The first gap of a non-separable two-dimensional optical lattice, without searching the zone

An atom in the infinite continuum has H = −(∂x² + ∂y²) + V, of period 2π in each coordinate, with

V = −C₁ − C₂ − 0.5 C₃ + 0.1 C₄ + 0.2 C₅
C₁ = cos x
C₂ = cos y
C₃ = cos 2x
C₄ = cos x cos y
C₅ = cos x cos 2y

All quantities are dimensionless, and Eₙ(k) is the nth Bloch level. Bound Δ = min E₂(k) − max E₁(k).

Bounds are rounded outwards (lower ones down, upper ones up). Percentages and bounds on Δ come from the printed numbers.

First compare with separable potentials. For factors in [−1, 1], a product falls short of 1 by at most the sum of their shortfalls, and is at most the mean of their squares. Both bounds are exact at the origin:

−1 + cos x + cos y ≤ C₄ ≤ 1/2 + (1/4) cos 2x + (1/4) cos 2y
−1 + cos x + cos 2y ≤ C₅ ≤ 1/2 + (1/4) cos 2x + (1/4) cos 4y
V ≥ V₋ = −0.3 − 0.7 cos x − 0.5 cos 2x − 0.9 cos y + 0.2 cos 2y
V ≤ V₊ = 0.15 − cos x − 0.425 cos 2x − cos y + 0.025 cos 2y + 0.05 cos 4y

Their bands are sums of one-dimensional bands, whose edges are periodic or antiperiodic levels. Leaving out the constants:

axis | V₋: band 1 starts above | V₋: band 2 starts above | V₊: band 1 ends below
x | −0.301 | 0.580 | −0.456
y | −0.293 | 0.524 | −0.342

So E₁ ≤ 0.15 − 0.456 − 0.342 = −0.648 and, exciting along y, E₂ ≥ −0.3 − 0.301 + 0.524 = −0.077. That proves Δ ≥ 0.571.

Next put walls at x, y = ±π. Every Bloch state is allowed by free (Neumann) walls, and every state within hard (Dirichlet) walls obeys any Bloch condition. So at all k, E₂ is at least the second free level N₂, and E₁ at most the first hard level D₁. The box's states separate by parity. Term by term V ≥ −(1×1 + 1×1 + 0.5×1 + 0.1×1 + 0.2×1) = −2.8, and subdividing the cell proves V ≥ v = −2.21.

The factor cosⁿ(x/2) vanishes on the walls, and has ⟨−∂x²⟩ = n²/(8n − 4) and ⟨cos hx⟩ = n!²/[(n − h)!(n + h)!]. The product with n = 3 and 2 has kinetic energy 9/20 + 1/3, and ⟨C₁⟩ = 3/4, ⟨C₂⟩ = 2/3, ⟨C₃⟩ = 3/10, ⟨C₄⟩ = 1/2 and ⟨C₅⟩ = 1/8. So D₁ ≤ −0.708, which with the bound from V₋ gives Δ ≥ 0.631.

N₂ is the least of the second all-even free level and the other parities' lowest ones. To see how one is bounded, take the lowest that is odd only in y.

function | kinetic energy t | mean square
f₁ = sin(y/2) | 0.25 | 1/2
f₂ = cos x sin(y/2) | 1.25 | 1/4
f₃ = sin(3y/2) | 2.25 | 1/2
f₄ = cos x sin(3y/2) | 3.25 | 1/4
f₅ = cos 2x sin(y/2) | 4.25 | 1/4
f₆ = cos 2x sin(3y/2) | 6.25 | 1/4
f₇ = sin(5y/2) | 6.25 | 1/2
f₈ = cos x sin(5y/2) | 7.25 | 1/4
f₉ = cos 3x sin(y/2) | 9.25 | 1/4
f₁₀ = cos 2x sin(5y/2) | 10.25 | 1/4

C₁f₁ = f₂
C₂f₁ = −(1/2) f₁ + (1/2) f₃
C₃f₁ = f₅
C₄f₁ = −(1/2) f₂ + (1/2) f₄
C₅f₁ = −(1/2) f₄ + (1/2) f₈
Vf₁ = 0.5 f₁ − 1.05 f₂ − 0.5 f₃ − 0.05 f₄ − 0.5 f₅ + 0.1 f₈
C₁f₂ = (1/2) f₁ + (1/2) f₅
C₂f₂ = −(1/2) f₂ + (1/2) f₄
C₃f₂ = (1/2) f₂ + (1/2) f₉
C₄f₂ = −(1/4) f₁ + (1/4) f₃ − (1/4) f₅ + (1/4) f₆
C₅f₂ = −(1/4) f₃ − (1/4) f₆ + (1/4) f₇ + (1/4) f₁₀
Vf₂ = −0.525 f₁ + 0.25 f₂ − 0.025 f₃ − 0.5 f₄ − 0.525 f₅ − 0.025 f₆ + 0.05 f₇ − 0.25 f₉ + 0.05 f₁₀

Orthogonal to f₁ and f₂, H ≥ t + v ≥ 2.25 − 2.21 = 0.04. So E = −0.39 is a lower bound if the Schur complement of H − E on f₁ and f₂ is nonnegative. Each other function lowers that by at most the product of its couplings over t + v − E, which leaves 1/2 × [[a, b], [b, c]], with
a = 1.14 − 0.25/0.43 − 0.00125/1.43 − 0.125/2.43 − 0.005/5.43 ≥ 0.505
c = 0.945 − 0.000625/0.43 − 0.125/1.43 − 0.1378125/2.43 − 0.0028125/4.43 − 0.03125/7.43 − 0.00125/8.43 ≥ 0.794
|b| = |−0.525 − 0.0125/0.43 − 0.0125/1.43 − 0.13125/2.43| ≤ 0.617
As a > 0 and ac ≥ b², this level is at least −0.39. That is no better than the −0.077 from V₋.

In large bases of sines and cosines, Ritz's method and a Schur complement, with V ≥ −2.21 on the omitted functions, give:

walls | first function | its energy | lowest level | second level
free | 1 | 0 | [−0.818, −0.817] | [0.694, 0.695]
free | sin(y/2) | 0.75 | [0.04541, 0.04542] | –
free | sin(x/2) | 0.75 | [0.276, 0.277] | –
free | sin(x/2) sin(y/2) | 1.525 | [1.302, 1.303] | –
hard | cos(x/2) cos(y/2) | −0.475 | [−0.75337, −0.75336] | –

So N₂ ≥ 0.04541, from the sin(y/2) level, D₁ ≤ −0.75336, and Δ ≥ 0.79877. Conversely, E₂ ≤ 0.04542 at k = (0, 1/2) and E₁ ≥ −0.75337 at (1/2, 1/2), so Δ ≤ 0.79879. Reflected in the walls, a box's states are Bloch states, and here the walls lose nothing within the precision. Smaller bases, with at least one function for each level, fall short of that upper bound on Δ as follows.

kinetic energy up to | free functions | N₂ ≥ | D₁ ≤ | Δ ≥ | relative shortfall | time
1 | 6 | −1.27 | −0.47 | −0.80 | 200% | 9 ms
2.5 | 13 | −0.15 | −0.72 | 0.57 | 29% | 17 ms
5 | 22 | 0.038 | −0.733 | 0.771 | 3.5% | 10 ms
10 | 39 | 0.04527 | −0.75267 | 0.79794 | 0.11% | 10 ms
20 | 71 | 0.04541 | −0.75335 | 0.79876 | 0.0038% | 12 ms

Moving one pair of walls to 0 and 2π gives N₂ ≥ −0.793 and D₁ ≤ 0.305 for x; N₂ ≥ −0.779 and D₁ ≤ 0.064 for y. Each of these fails to separate the bands.